Casimir inequalities for a spin-(1, 1, ½) Heisenberg strip with three sites and two triangles per cell

Each cell n ∈ ℤ has spins aₙ, bₙ and cₙ of lengths 1, 1 and ½ (ħ = 1), and

H = Σₙ [aₙ·bₙ + aₙ·cₙ + aₙ·aₙ₊₁ + bₙ·cₙ + cₙ·aₙ₊₁].

Bound the ground-state energy per cell, e, in exact rationals by adding angular momenta.

Bounds and percentage ranges are rounded outwards (lower ends down, upper ends up), but a fraction's decimal after ≈ is rounded to the nearest. The gap and percentages come from the printed bounds.

Averaged over n, let x = ⟨aₙ·bₙ⟩, y = ⟨aₙ·cₙ⟩, z = ⟨aₙ·aₙ₊₁⟩, u = ⟨bₙ·cₙ⟩ and v = ⟨cₙ·aₙ₊₁⟩, so that e = x + y + z + u + v. A block here is two groups of spins, with one coupling inside each and one between them. The pairs in a group of total length A add up to [A(A + 1) − Σs(s + 1)]/2, and groups of lengths A ≥ B have a scalar product in [−B(A + 1), AB]. A block's lowest level is a linear inequality on the means, and a linear program combines these.

Single bonds give x ≥ −2, y ≥ −1, z ≥ −2, u ≥ −1 and v ≥ −1, so e ≥ −2 − 1 − 2 − 1 − 1 = −7.

Blocks of three spins:
- (a₁ + b₁ + c₁)² ≥ 3/4 (spin ½ or more) puts its three pairs' sum at or above (3/4 − 2×2 − 3/4)/2, so x + y + u ≥ −2 (the last optimum had −4).
- a₁·(b₁ + a₂) ≥ −1×(2 + 1), so x + z ≥ −3 (was −4).
- (a₁ + c₁ + a₂)² ≥ 3/4 (spin ½ or more) puts its three pairs' sum at or above (3/4 − 2×2 − 3/4)/2, so y + z + v ≥ −2 (was −4).
- c₁·(b₁ + a₂) ≥ −½×(2 + 1), so u + v ≥ −3/2 (was −2).
Then e = (1/2)(x + y + u) + (1/2)(x + z) + (1/2)(y + z + v) + (1/2)(u + v) ≥ −1 − 3/2 − 1 − 3/4 = −17/4 = −4.25. An optimal point is x = −13/8, y = 1/4, z = −11/8, u = −5/8, v = −7/8.

Blocks of four spins:
- With a₁ + c₁ of length ½ or 3/2, (a₁ + c₁)·(b₁ + a₂) + 2 a₁·c₁ is at least −3/2 − 2 = −7/2 or −9/2 + 1 = −7/2, so x + 2y + z + u + v ≥ −7/2 (was −4).
- a₂·(a₁ + b₂ + a₃) ≥ −1×(3 + 1), so x + 2z ≥ −4 (was −35/8).
- a₂·(a₁ + c₁ + b₂) ≥ −1×(5/2 + 1), so x + z + v ≥ −7/2 (was −31/8).
Then e = (2/5)(x + 2y + z + u + v) + (1/5)(x + y + u) + (1/5)(x + 2z) + (1/5)(x + z + v) + (2/5)(u + v) ≥ −7/5 − 2/5 − 4/5 − 7/10 − 3/5 = −39/10 = −3.9. An optimal point is x = −8/5, y = 2/5, z = −6/5, u = −4/5, v = −7/10.

Blocks of five spins:
- a₂·(a₁ + c₁ + b₂ + a₃) ≥ −1×(7/2 + 1), so x + 2z + v ≥ −9/2 (was −47/10).
Then e = (1/3)(x + 2y + z + u + v) + (1/3)(x + y + u) + (1/3)(x + 2z + v) + (1/3)(u + v) ≥ −7/6 − 2/3 − 3/2 − 1/2 = −23/6 ≈ −3.8333. An optimal point is x = −4/3, y = 1/3, z = −4/3, u = −1, v = −1/2. Such blocks of six gain nothing in x, y, z, u and v alone.

Bring in the uncoupled p = ⟨bₙ·aₙ₊₁⟩, which must cancel in the end:
- With a₁ + b₁ + a₂ of length 0, 1, 2 or 3, 4 c₁·(a₁ + b₁ + a₂) + a₁·b₁ + a₁·a₂ + b₁·a₂ is at least 0 − 3 = −3, −4 − 2 = −6, −6 + 0 = −6 or −8 + 3 = −5, so x + 4y + z + 4u + 4v + p ≥ −6.
- b₁·a₂ ≤ 1×1, so p ≤ 1.
Then e = (1/7)(x + 4y + z + 4u + 4v + p) + (3/7)(x + y + u) + (3/7)(x + 2z + v) − (1/7)p ≥ −6/7 − 6/7 − 27/14 − 1/7 = −53/14 ≈ −3.7857. An optimal point is x = −12/7, y = 3/7, z = −1, u = −5/7, v = −11/14, p = 1.

All two-group blocks of up to six among seven consecutive spins (ordered a₁, b₁, c₁, a₂, …), with 18 unknowns, give e ≥ −15/4 = −3.75 from 7 inequalities, a separate certificate that is not printed. The uncoupled p was picked with hindsight, by trying subsets of the means in this program's certificate.

From above, take products of blocks in which two groups at full length are coupled to their least total spin. The projection theorem gives the moments, and a bond between blocks has their product. Periods of 1, 2 and 3 cells were searched.
- Single spins, repeated every two cells: point a₁, c₁, b₂ up and b₁, a₂, c₂ down. Then x = −1, y = 1/2, z = −1, u = −1/2 and v = −1/2, so e ≤ −5/2 = −2.5.
- Pairs, repeated every two cells: couple b₁ with c₁ to total spin ½, pointing down, so that ⟨b₁·c₁⟩ = −1, ⟨bᶻ₁⟩ = −2/3 and ⟨cᶻ₁⟩ = 1/6; likewise b₂ with c₂, pointing up; point a₁ up and a₂ down. Then x = −2/3, y = 1/6, z = −1, u = −1 and v = −1/6, so e ≤ −8/3 ≈ −2.6667.
- Up to five spins, repeated every two cells: couple b₁ + a₂ (spin 2) with c₁ to total spin 3/2, pointing down, so that, for example, ⟨b₁·c₁⟩ = −3/4, ⟨bᶻ₁⟩ = −9/10 and ⟨cᶻ₁⟩ = 3/10; likewise b₂ + a₃ with c₂, pointing up. Then x = −81/100, y = 27/100, z = −81/100, u = −3/4 and v = −3/4, so e ≤ −57/20 = −2.85.

Numerically, weighted clusters of 9 spins certify e ≥ −3.519 (0.3 s for the best cluster tried), and a matrix-product state of bond dimension 32 certifies e ≤ −3.413 (2 s). The gap between the rational bounds −15/4 (from all two-group blocks) and −57/20 is 0.900, about 26% of |e| ≈ 3.413. By the numerical bounds, the rational lower bound's own error is 25 to 38% of that gap.

The matrix-product state has x = −1.324, y = 0.425, z = −1.080, u = −0.835, v = −0.599 and p = 0.895 (uncertified). Its excess over −53/14, which includes its own error, is the sum of each inequality's slack times its multiplier:

inequality | slack | multiplier | product
x + 4y + z + 4u + 4v + p ≥ −6 | 0.455 | 1/7 | 0.065
x + y + u ≥ −2 | 0.266 | 3/7 | 0.114
x + 2z + v ≥ −9/2 | 0.417 | 3/7 | 0.179
p ≤ 1 | 0.105 | 1/7 | 0.015

These products, from the rounded means, add up to 0.373.

With coupling J on the v bonds, e = x + y + z + u + Jv. Keep to coupled pairs. Other blocks then matter too:
- a₂·(a₁ + a₃) ≥ −1×(2 + 1), so z ≥ −3/2.

J | optimal x, y, z, u, v | e ≥
0 to 1/3 | −1, 0, −3/2, −1, 0 | −7/2
1/3 to 1 | −4/3, 1/3, −4/3, −1, −1/2 | −10/3 − (1/2)J
1 to 3/2 | −5/3, 1/3, −1, −2/3, −5/6 | −3 − (5/6)J
3/2 to 4 | −3/2, 1/4, −1, −1/2, −1 | −11/4 − J